Ground-state bootstrap of a triangle of quartic oscillators

On the whole of ℝ³, with ħ = 1, H = ½(p_x² + p_y² + p_z²) + V and
  V = 0.25(x⁴ + y⁴ + z⁴) − 0.5(xy + xz + yz).
Bound the ground energy E₀ on both sides.

Bounds, including derived ones, are rounded outwards (lower ones down, upper ones up). Widths, growth factors and percentages come from the printed numbers, and keep two significant digits.

Expanded, V = 0.25x⁴ + 0.25y⁴ + 0.25z⁴ − 0.5xy − 0.5xz − 0.5yz. The ground state is invariant under (x, y, z) → (−x, −y, −z), (y, z) → (z, y) and (x, y) → (y, x). The partial derivatives of V are
  V_x = x³ − 0.5y − 0.5z
  V_y = y³ − 0.5x − 0.5z
  V_z = z³ − 0.5x − 0.5y
Stationarity, ⟨[H, O]⟩ = 0, gives
  O = xp_x: ⟨p_x²⟩ = ⟨x⁴⟩ − 0.5⟨xy⟩ − 0.5⟨xz⟩
So E₀ = ⟨ε⟩, with ε = 0.75x⁴ + 0.75y⁴ + 0.75z⁴ − xy − xz − yz.

Every state has ⟨O†O⟩ ≥ 0, and the ground state also has ⟨O†[H, O]⟩ ≥ 0, as O cannot lower its energy. For O = ∂_x + W, with a polynomial W, these are ⟨P⟩ ≥ 0 and ⟨N⟩ ≥ 0, where
  P = xV_x + W² − W_x, N = ½V_xx − 2WV_x + 0.5|∇W|², and likewise in the other variables.

From below:
  O = ∂_x + 0.9x − 0.3y − 0.3z: P₁ = x⁴ + 0.81x² − 1.04xy − 1.04xz + 0.09y² + 0.18yz + 0.09z² − 0.9
  O = ∂_y − 0.3x + 0.9y − 0.3z: P₂ = y⁴ + 0.09x² − 1.04xy + 0.18xz + 0.81y² − 1.04yz + 0.09z² − 0.9
  O = ∂_z − 0.3x − 0.3y + 0.9z: P₃ = z⁴ + 0.09x² + 0.18xy − 1.04xz + 0.09y² − 1.04yz + 0.81z² − 0.9
  ε − 0.5P₁ − 0.5P₂ − 0.5P₃ = 0.25x⁴ + 0.25y⁴ + 0.25z⁴ − 0.495x² − 0.05xy − 0.05xz − 0.495y² − 0.05yz − 0.495z² + 1.35
This equals 0.44 + vᵀGv, where the positive pivots of G's Gaussian elimination show that it is a sum of squares:
  v = (z², yz, y², xz, xy, x², 1), G = [0.25, 0, −0.017, 0, 0.01, −0.017, −0.2475; 0, 0.034, 0, −0.01, −0.01, 0.01, −0.025; −0.017, 0, 0.25, 0.01, 0, −0.017, −0.2475; 0, −0.01, 0.01, 0.034, −0.01, 0, −0.025; 0.01, −0.01, 0, −0.01, 0.034, 0, −0.025; −0.017, 0.01, −0.017, 0, 0, 0.25, −0.2475; −0.2475, −0.025, −0.2475, −0.025, −0.025, −0.2475, 0.91], pivots ≈ 0.25, 0.034, 0.25, 0.031, 0.025, 0.24, 0.019
Hence E₀ ≥ 0.44.

From above:
  O = ∂_x + 1.8x − 0.1y − 0.1z: N₄ = −3.6x⁴ + 0.2x³y + 0.2x³z + 1.5x² + 1.8xy + 1.8xz − 0.1y² − 0.2yz − 0.1z² + 1.63
  O = ∂_y − 0.1x + 1.8y − 0.1z: N₅ = 0.2xy³ − 3.6y⁴ + 0.2y³z − 0.1x² + 1.8xy − 0.2xz + 1.5y² + 1.8yz − 0.1z² + 1.63
  O = ∂_z − 0.1x − 0.1y + 1.8z: N₆ = 0.2xz³ + 0.2yz³ − 3.6z⁴ − 0.1x² − 0.2xy + 1.8xz − 0.1y² + 1.8yz + 1.5z² + 1.63
  −ε − 0.26N₄ − 0.26N₅ − 0.26N₆ = 0.186x⁴ − 0.052x³y − 0.052x³z − 0.052xy³ − 0.052xz³ + 0.186y⁴ − 0.052y³z − 0.052yz³ + 0.186z⁴ − 0.338x² + 0.116xy + 0.116xz − 0.338y² + 0.116yz − 0.338z² − 1.2714
This equals −1.79 + vᵀGv:
  v = (z², yz, y², xz, xy, x², 1), G = [0.186, −0.026, −0.006, −0.026, −0.007, −0.006, −0.169; −0.026, 0.012, −0.026, 0.007, 0.0069, −0.007, 0.058; −0.006, −0.026, 0.186, −0.0069, −0.026, −0.006, −0.169; −0.026, 0.007, −0.0069, 0.012, 0.007, −0.026, 0.058; −0.007, 0.0069, −0.026, 0.007, 0.012, −0.026, 0.058; −0.006, −0.007, −0.006, −0.026, −0.026, 0.186, −0.169; −0.169, 0.058, −0.169, 0.058, 0.058, −0.169, 0.5186], pivots ≈ 0.19, 0.0084, 0.10, 0.0069, 0.0049, 0.072, 0.026
Hence E₀ ≤ 1.79.

Give weight 1 to x, y and z and weight 2 to each momentum. Both conditions, for all O up to a total weight, and stationarity, for products of two such O, form a semidefinite program in the moments. Its least and greatest ⟨H⟩ bound E₀, and its duals are checked exactly. The width between the bounds is relative to the zero-point energy, E₀ − min V ≈ 1.91.

constraints | free moments | lower | upper | width | seconds
⟨V⟩ with position moments only | 6 | −0.7501 | none | — | 0.04
weight 2, without ⟨O†[H, O]⟩ ≥ 0 | 6 | 0.53 | none | — | 0.05
weight 2 (13 operators) | 6 | 0.53 | 1.75 | 0.64 | 0.09
weight 3 (32 operators) | 15 | 1.1529 | 1.27 | 0.061 | 0.2
weight 4 (71 operators) | 29 | 1.161787 | 1.1654 | 0.0019 | 0.7
weight 5 (140 operators) | 54 | 1.16187925 | 1.161893 | 7.2×10⁻⁶ | 4
weight 6 (259 operators) | 92 | 1.16187978 | 1.16187987 | 4.7×10⁻⁸ | 32

Trial states give E₀ ≤ 1.27 (Hartree product) and E₀ ≤ 1.16187980 (24 oscillator states a variable). The bootstrap's upper bound passes the first at weight 4.

With constraints left out at weight 4, each bound's distance from the opposite end of the best interval, [1.16187978, 1.16187980], grows by the factor in brackets:

restriction | lower | upper
no product of two momenta | 1.16124 (×6.9) | 1.1669 (×1.4)
no O above weight 2 mixes three variables | 1.16177 (×1.2) | 1.1657 (×1.1)
⟨O†O⟩ only without momenta | 0.89 (×2900) | 1.32 (×45)
⟨O†[H, O]⟩ ≥ 0 only to weight 3, stationarity kept | 1.1529 (×97) | 1.27 (×31)
⟨O†O⟩ only to weight 3 | 1.1560 (×63) | 1.209 (×13)

The same constraints bound other means. The further columns are uncertified.

mean of | certified at weight 4 | a loose optimum at weight 2, without ⟨O†[H, O]⟩ ≥ 0 | Hartree product state
x² | [0.5325, 0.5376] | 1.05 | 0.46
xy | [0.1657, 0.1720] | 0.64 | 0 within 10⁻⁴
x⁴ | [0.7377, 0.7470] | 1.09 | 0.56
p_x² | [0.5720, 0.5751] | 0.45 | 0.56

The covariance of x and y is in [0.1657, 0.1720], so they are correlated. A Gaussian with variances 0.44, 0.44 and 0.44 gives E₀ ≤ 1.288, above the best upper bound by 6.6% of the zero-point energy. The harmonic approximation min V + ½Σω, with min V ≈ −0.75 and ω ≈ 1.41, 1.87, 1.87, gives 1.825, which is provably too high.